Shifting the density of three strictly correlated dipoles on 11 sites of a triangular lattice

A finite lattice model has three dipoles, at most one per site. Along two unit vectors at 60°, the sites are A (3,0), B (4,0), C (2,1), D (3,1), E (4,1), F (5,1), G (6,1), H (0,2), J (1,2), K (2,2), L (6,2):

      A B
     C D E F G
  H J K       L

The dipolar pair energy 400/r³ is rounded to w = 400, 77, 50, 22, 15, 10, 9, 6, 5, 4, 3, 2, 2 at squared distances r² = 1, 3, 4, 7, 9, 12, 13, 16, 19, 21, 25, 31, 36. For 0 ≤ x ≤ 0.5 the mean occupations are ρ = A 0.8 − x, B 0.4, C 0.4, D 0.5 − x, E 0.2, F 0.2, G x, H x, J 0.2, K 0.2, L 0.1. A plan is a mixture of configurations (lists of occupied sites) with these means, and V(x) is the least mean repulsion of any plan.

The pair energies are
    B   C   D   E   F   G  H   J   K   L
A 400 400 400  77  22   9 22  50  77   5
B      77 400 400  77  22 10  22  50  10
C         400  50  15   6 77 400 400   4
D             400  50  15 22  77 400   9
E                 400  50  9  22  77  22
F                     400  4   9  22  77
G                          2   4   9 400
H                            400  50   2
J                                400   3
K                                      6

Lower bounds. For a potential u on the sites, let c be the least of repulsion minus summed u over the 165 configurations. Averaging over a plan gives V(x) ≥ c + Σ u_i ρ_i(x), a line of slope u_G + u_H − u_A − u_D. Each u below is optimal at the stated x, and a configuration that attains c is in brackets.
1. At x = 0, u = (732, 704, 511, 786, 408, 78, 14, 50, 133, 215, 0) has c = 527 − 1651 = −1124 (ABK) and Σuρ = 1631.4 − 1454x, so V ≥ 507.4 − 1454x.
2. At x = 0.5, u = (99, 84, 147, 105, 85, 45, 30, 60, 90, 122, 0) has c = 48 − 204 = −156 (AFH) and Σuρ = 292.5 − 114x, so V ≥ 136.5 − 114x.
3. Lines 1 and 2 cross at x ≈ 0.28, where u = (419, 197, 455, 513, 161, 51, 14, 73, 130, 212, 0) has c = 444 − 1005 = −561 (ADH) and Σuρ = 963.3 − 845x, so V ≥ 402.3 − 845x.
4. Lines 1 and 3 cross at x ≈ 0.17, where u = (732, 484, 511, 566, 188, 78, 14, 50, 133, 215, 0) has c = 527 − 1431 = −904 (ABK) and Σuρ = 1389.4 − 1234x, so V ≥ 485.4 − 1234x.
5. Lines 2 and 3 cross at x ≈ 0.36, where u = (180, 141, 208, 210, 113, 45, 14, 73, 114, 154, 0) has c = 108 − 366 = −258 (AEH) and Σuρ = 473.8 − 303x, so V ≥ 215.8 − 303x.
6. Lines 3 and 4 cross at x ≈ 0.21, where u = (469, 441, 314, 566, 188, 78, 14, 73, 156, 238, 0) has c = 444 − 1108 = −664 (ADH) and Σuρ = 1092.2 − 948x, so V ≥ 428.2 − 948x.
7. Lines 3 and 5 cross at x ≈ 0.34, where u = (419, 141, 447, 449, 113, 45, 14, 73, 114, 154, 0) has c = 444 − 941 = −497 (ADH) and Σuρ = 880.1 − 781x, so V ≥ 383.1 − 781x.
8. Lines 2 and 5 cross at x ≈ 0.42, where u = (138, 107, 166, 147, 92, 32, 14, 60, 93, 125, 0) has c = 108 − 290 = −182 (AEH) and Σuρ = 361.5 − 211x, so V ≥ 179.5 − 211x.
9. Lines 3 and 6 cross at x ≈ 0.25, where u = (422, 392, 269, 519, 164, 54, 14, 73, 133, 215, 0) has c = 444 − 1014 = −570 (ADH) and Σuρ = 974.7 − 854x, so V ≥ 404.7 − 854x.
10. Lines 5 and 8 cross at x ≈ 0.39, where u = (170, 131, 198, 195, 108, 40, 14, 68, 109, 149, 0) has c = 108 − 346 = −238 (AEH) and Σuρ = 446.3 − 283x, so V ≥ 208.3 − 283x.
11. Lines 2 and 8 cross at x ≈ 0.44, where u = (122, 107, 150, 131, 108, 48, 30, 60, 93, 125, 0) has c = 108 − 290 = −182 (AEH) and Σuρ = 340.7 − 163x, so V ≥ 158.7 − 163x.
12. Lines 2 and 11 cross at x ≈ 0.45, where u = (102, 87, 150, 111, 88, 48, 30, 60, 93, 125, 0) has c = 48 − 210 = −162 (AFH) and Σuρ = 302.7 − 123x, so V ≥ 140.7 − 123x.

Upper bounds. At both ends, and wherever the highest line changes, a plan attains it:
x = 0: 0.2 ABK + 0.2 ACE + 0.2 ADF + 0.2 ADJ + 0.1 BCD + 0.1 BCL costs 0.2·527 + 0.2·527 + 0.2·472 + 0.2·527 + 0.1·877 + 0.1·91 = 507.4.
Lines 1 and 4, x = 22/220 = 0.1: 0.2 ADJ + 0.1 ABK + 0.1 ACE + 0.1 ADF + 0.1 ADH + 0.1 AEK + 0.1 BCF + 0.1 BCG + 0.1 BCL costs 0.2·527 + 0.1·527 + 0.1·527 + 0.1·472 + 0.1·444 + 0.1·231 + 0.1·169 + 0.1·105 + 0.1·91 = 362.
Lines 4 and 6, x = 57.2/286 = 0.2: 0.2 ADH + 0.2 BCG + 0.1 ADJ + 0.1 AEJ + 0.1 AEK + 0.1 AFK + 0.1 BCF + 0.1 BCL costs 0.2·444 + 0.2·105 + 0.1·527 + 0.1·149 + 0.1·231 + 0.1·121 + 0.1·169 + 0.1·91 = 238.6.
Lines 6 and 9, x = 23.5/94 = 0.25: 0.25 BCG + 0.2 ADH + 0.15 AEJ + 0.15 AFK + 0.1 BCL + 0.05 AEK + 0.05 BCH + 0.05 DFJ costs 0.25·105 + 0.2·444 + 0.15·149 + 0.15·121 + 0.1·91 + 0.05·231 + 0.05·164 + 0.05·136 = 191.2.
Lines 9 and 3, x = 2.4/9 = 4/15: 7/30 BCG + 1/6 ADH + 1/6 AEJ + 1/6 AFK + 0.1 BCL + 1/15 BCH + 1/30 AEK + 1/30 DFH + 1/30 DGJ costs (7/30)·105 + (1/6)·444 + (1/6)·149 + (1/6)·121 + 0.1·91 + (1/15)·164 + (1/30)·231 + (1/30)·76 + (1/30)·96 = 5309/30.
Lines 3 and 7, x = 19.2/64 = 0.3: 0.2 AEJ + 0.2 AFK + 0.2 BCG + 0.1 ADH + 0.1 BCH + 0.1 BCL + 0.1 DGH costs 0.2·149 + 0.2·121 + 0.2·105 + 0.1·444 + 0.1·164 + 0.1·91 + 0.1·39 = 148.8.
Lines 7 and 5, x = 167.3/478 = 0.35: 0.2 BCG + 0.15 AEJ + 0.15 AFK + 0.15 DGH + 0.1 BCH + 0.1 BCL + 0.05 AEH + 0.05 AFJ + 0.05 AHK costs 0.2·105 + 0.15·149 + 0.15·121 + 0.15·39 + 0.1·164 + 0.1·91 + 0.05·108 + 0.05·81 + 0.05·149 = 109.75.
Lines 5 and 10, x = 7.5/20 = 0.375: 0.25 BCG + 0.125 AFJ + 0.125 DGH + 0.1 BCL + 0.075 AEH + 0.075 AEJ + 0.075 AFK + 0.075 AHK + 0.05 BHK + 0.05 CEH costs 0.25·105 + 0.125·81 + 0.125·39 + 0.1·91 + 0.075·108 + 0.075·149 + 0.075·121 + 0.075·149 + 0.05·110 + 0.05·136 = 102.175.
Lines 10 and 8, x = 28.8/72 = 0.4: 0.2 AFJ + 0.2 BCG + 0.1 AEH + 0.1 AGK + 0.1 BCL + 0.1 BHK + 0.1 CEH + 0.1 DGH costs 0.2·81 + 0.2·105 + 0.1·108 + 0.1·95 + 0.1·91 + 0.1·110 + 0.1·136 + 0.1·39 = 95.1.
Lines 8 and 11, x = 20.8/48 = 13/30: 7/30 BCG + 1/6 BHK + 0.1 AFH + 0.1 AFJ + 0.1 AGJ + 0.1 CEL + 1/15 CEH + 1/15 DGH + 1/30 AEH + 1/30 AGK costs (7/30)·105 + (1/6)·110 + 0.1·48 + 0.1·81 + 0.1·63 + 0.1·76 + (1/15)·136 + (1/15)·39 + (1/30)·108 + (1/30)·95 = 1321/15.
Lines 11 and 12, x = 18/40 = 0.45: 0.2 BCG + 0.2 BHK + 0.15 AFH + 0.15 AGJ + 0.1 CEL + 0.05 AFJ + 0.05 CEG + 0.05 CEH + 0.05 DGH costs 0.2·105 + 0.2·110 + 0.15·48 + 0.15·63 + 0.1·76 + 0.05·81 + 0.05·106 + 0.05·136 + 0.05·39 = 85.35.
Lines 12 and 2, x = 4.2/9 = 7/15: 0.2 BHK + 1/6 AFH + 1/6 AGJ + 1/6 BCG + 0.1 CEL + 1/15 CEG + 1/30 BGJ + 1/30 CEH + 1/30 CFH + 1/30 DGH costs 0.2·110 + (1/6)·48 + (1/6)·63 + (1/6)·105 + 0.1·76 + (1/15)·106 + (1/30)·48 + (1/30)·136 + (1/30)·96 + (1/30)·39 = 83.3.
x = 0.5: 0.2 BHK + 0.1 AFH + 0.1 AGH + 0.1 AGJ + 0.1 BCG + 0.1 BGJ + 0.1 CEG + 0.1 CEL + 0.1 CFH costs 0.2·110 + 0.1·48 + 0.1·33 + 0.1·63 + 0.1·105 + 0.1·48 + 0.1·106 + 0.1·76 + 0.1·96 = 79.5.
Mixing neighbouring plans attains it in between, so V is exact throughout. Its greatest sag below its end-to-end chord is 102.25, and relative to that the largest gap was 62% with 2 lines, 16% with 3, 10% with 4, 3.8% with 5, 2.8% with 6, 2.3% with 7, 0.47% with 8 to 10 and 0.12% with 11.

At a kink two potentials are optimal, so their difference stops a combination of counts n from fluctuating:
x | slope | in every optimal plan
0.1 | −1454 → −1234 | n(BDE) = 1
0.2 | −1234 → −948 | 23n(HJK) − 43n(B) − 197n(C) − 263n(A) = −240, and also n(AB) = 1
0.25 | −948 → −854 | 49n(B) + 47n(AD) + 45n(C) + 24n(EF) + 23n(JK) = 94, and also n(EFGHL) = 1
4/15 | −854 → −845 | 63n(C) + n(GHL) − n(D) − 64n(B) = 0
0.3 | −845 → −781 | 32n(D) + 29n(K) + 28n(B) + 24n(E) + 8n(J) + 4n(C) + 3n(F) = 32, and also n(BDEF) = 1
0.35 | −781 → −303 | n(ACD) = 1
0.375 | −303 → −283 | n(GL) − n(ABC) − 2n(D) = −1
0.4 | −283 → −211 | 4n(GL) + 3n(FH) + 2n(EJ) + n(BK) − 2n(D) = 5
13/30 | −211 → −163 | n(EFG) − n(ACD) = 0
0.45 | −163 → −123 | n(ABDE) = 1
7/15 | −123 → −114 | n(GHL) − n(D) = 1
For any bias b between −781 and −303, V(x) − bx is least at x = 0.35.